The 0–0 Franck–Condon factor for ⁶⁹Ga³²S → ⁶⁹Ga³²S⁺

In the photoionization of ⁶⁹Ga³²S, each electronic state has a vibrational Hamiltonian H = −B d²/dρ² + V on ρ = r/rₑ > 0, where r is the bond length and z = 1 − 1/ρ. In cm⁻¹, for the reduced mass 21.841 u, without rotation or electron spin:

⁶⁹Ga³²S (²Σ⁺): rₑ = 2.097 Å, B = 0.1755, V = 274900z² − 460000z³ − 320000z⁴ + 79000z⁵ + 14000000z⁶, fitted to B3LYP/def2-TZVPP energies from 1.89 to 2.44 Å.
⁶⁹Ga³²S⁺ (³Π): rₑ = 2.334 Å, B = 0.1417, V = 98800z² − 347000z³ + 167000z⁴ + 310000z⁵ + 5000000z⁶, fitted to B3LYP/def2-TZVPP energies from 2.14 to 2.74 Å.

Outside those ranges each V is only made to keep a single well. These rounded numbers define the problem. Use energy bounds to enclose q, the squared overlap in r of the two exact ground states. All claims are about this model, not about experiment.

Bounds, including any figure marked "at least", are rounded outwards (lower ones down, upper ones up), with Eckart's ε − L and α rounded up, and β − L down. Percentages, ratios and ⟨V⟩ (as ε less the kinetic energy) come from the printed numbers, but ε − L for several functions does not.

If a trial state has energy ε, and L ≤ E₀ and ε < β ≤ E₁, then Eckart's inequality limits its angle α from the ground state: sin²α ≤ (ε − L)/(β − L), in radians. A better L is Temple's, ε − σ²/(β − ε), where σ² is the energy variance. Kratzer's potential D(z − η)² supplies a first L, and β, through its levels D(1 − η)²(1 − g/n²), with g = D/B and n = v + ½ + √(g + ¼).

For ⁶⁹Ga³²S, V ≥ 191800z² (g = 1092900) gives L = 183.3, and V ≥ 193000(z − 0.001)² − 1 gives β = 548.8. The state ρ^1248.26 exp(−1246ρ) has kinetic energy 0.1755·1246²/2495.52 = 109.182 and ⟨V⟩ ≈ 109.813, so ε ≤ 218.995. Then sin²α ≤ 35.7/365.5, and α ≤ 0.318. Its energy variance is 81.44, so Temple's bound is L = 218.747, which gives sin²α ≤ 0.248/330.0 and α ≤ 0.0275. On a grid, uncertified, α = 0.0069.

For ⁶⁹Ga³²S⁺, V ≥ 46000(z − 0.0012)² − 0.13 (g = 324630) gives L = 80.3, and V ≥ 47000(z − 0.004)² − 2 gives β = 239.9. The state ρ^825.64 exp(−822ρ) has kinetic energy 0.1417·822²/1650.28 = 58.02 and ⟨V⟩ ≈ 59.19, so ε ≤ 117.21. Then sin²α ≤ 37.0/159.6, and α ≤ 0.503. Its energy variance is 157.2, so Temple's bound is L = 115.92, which gives sin²α ≤ 1.29/123.9 and α ≤ 0.103. On a grid, uncertified, α = 0.018.

In r the trial states decay as exp(−594.18216r) and exp(−352.18509r), and peak at 2.1008 and 2.3443 Å. With I(n, k) = Γ(n)/kⁿ their overlap is

I(2074.9, 946.36725)/√(I(2497.52, 1188.36432)·I(1652.28, 704.37018)) ≈ 0.0503 ≈ cos 1.5204.

Angles between states obey the triangle inequality, so with Temple's bounds the exact states are 1.5204 ± 0.1305 apart, and 0.000 ≤ q ≤ 0.033. The table's later rows mix in neighbouring powers of ρ, equally on both sides, and θ is the angle between the two trial states.

functions | L from | ε − L of ⁶⁹Ga³²S | α of ⁶⁹Ga³²S | ε − L of ⁶⁹Ga³²S⁺ | α of ⁶⁹Ga³²S⁺ | θ | q | width/0.00225 | time
1 | Kratzer | 35.7 | 0.318 | 37.0 | 0.503 | 1.5204 | [0.00, 0.59] | 26200% | –
1 | Temple | 0.248 | 0.0275 | 1.29 | 0.103 | 1.5204 | [0.000, 0.033] | 1470% | 6 ms
3 | Temple | 0.247 | 0.0274 | 1.28 | 0.102 | 1.5206 | [0.000, 0.032] | 1420% | 7 ms
5 | Temple | 0.000193 | 0.000765 | 0.00734 | 0.00773 | 1.524257 | [0.0014, 0.0031] | 76% | 10 ms
7 | Temple | 5.70×10⁻⁶ | 0.000132 | 0.000443 | 0.00190 | 1.524026 | [0.00200, 0.00238] | 17% | 20 ms
9 | Temple | 1.40×10⁻⁷ | 2.07×10⁻⁵ | 4.36×10⁻⁵ | 0.000596 | 1.5240448 | [0.00212, 0.00225] | 5.8% | 30 ms

Three functions gain almost nothing over one. From 1 to 9 functions the sum of Temple's two gaps shrinks 35000-fold, but that of the angles, which go as their square roots, only 210-fold. In the last row ⁶⁹Ga³²S⁺ contributes 97% of the total. Harmonic states exp(−a(r − rₑ)²/2), with a₁ = 284.611 and a₂ = 153.282 Å⁻² and centres 0.237 Å apart, would give q = [2√(a₁a₂)/(a₁ + a₂)]·exp(−0.237²a₁a₂/(a₁ + a₂)) ≈ 0.00354, too high by at least 0.0012. In the Franck–Condon approximation, at least 99.7% of the transitions leave ⁶⁹Ga³²S⁺ vibrationally excited. The nine functions put the zero-point energies in [218.93280, 218.93281] and [116.98488, 116.98494], so it changes by an amount in [−101.9480, −101.9478] cm⁻¹.

Gaps and ratios use the printed bounds unless stated. Intermediate decimals and uncertified values are each rounded from full precision.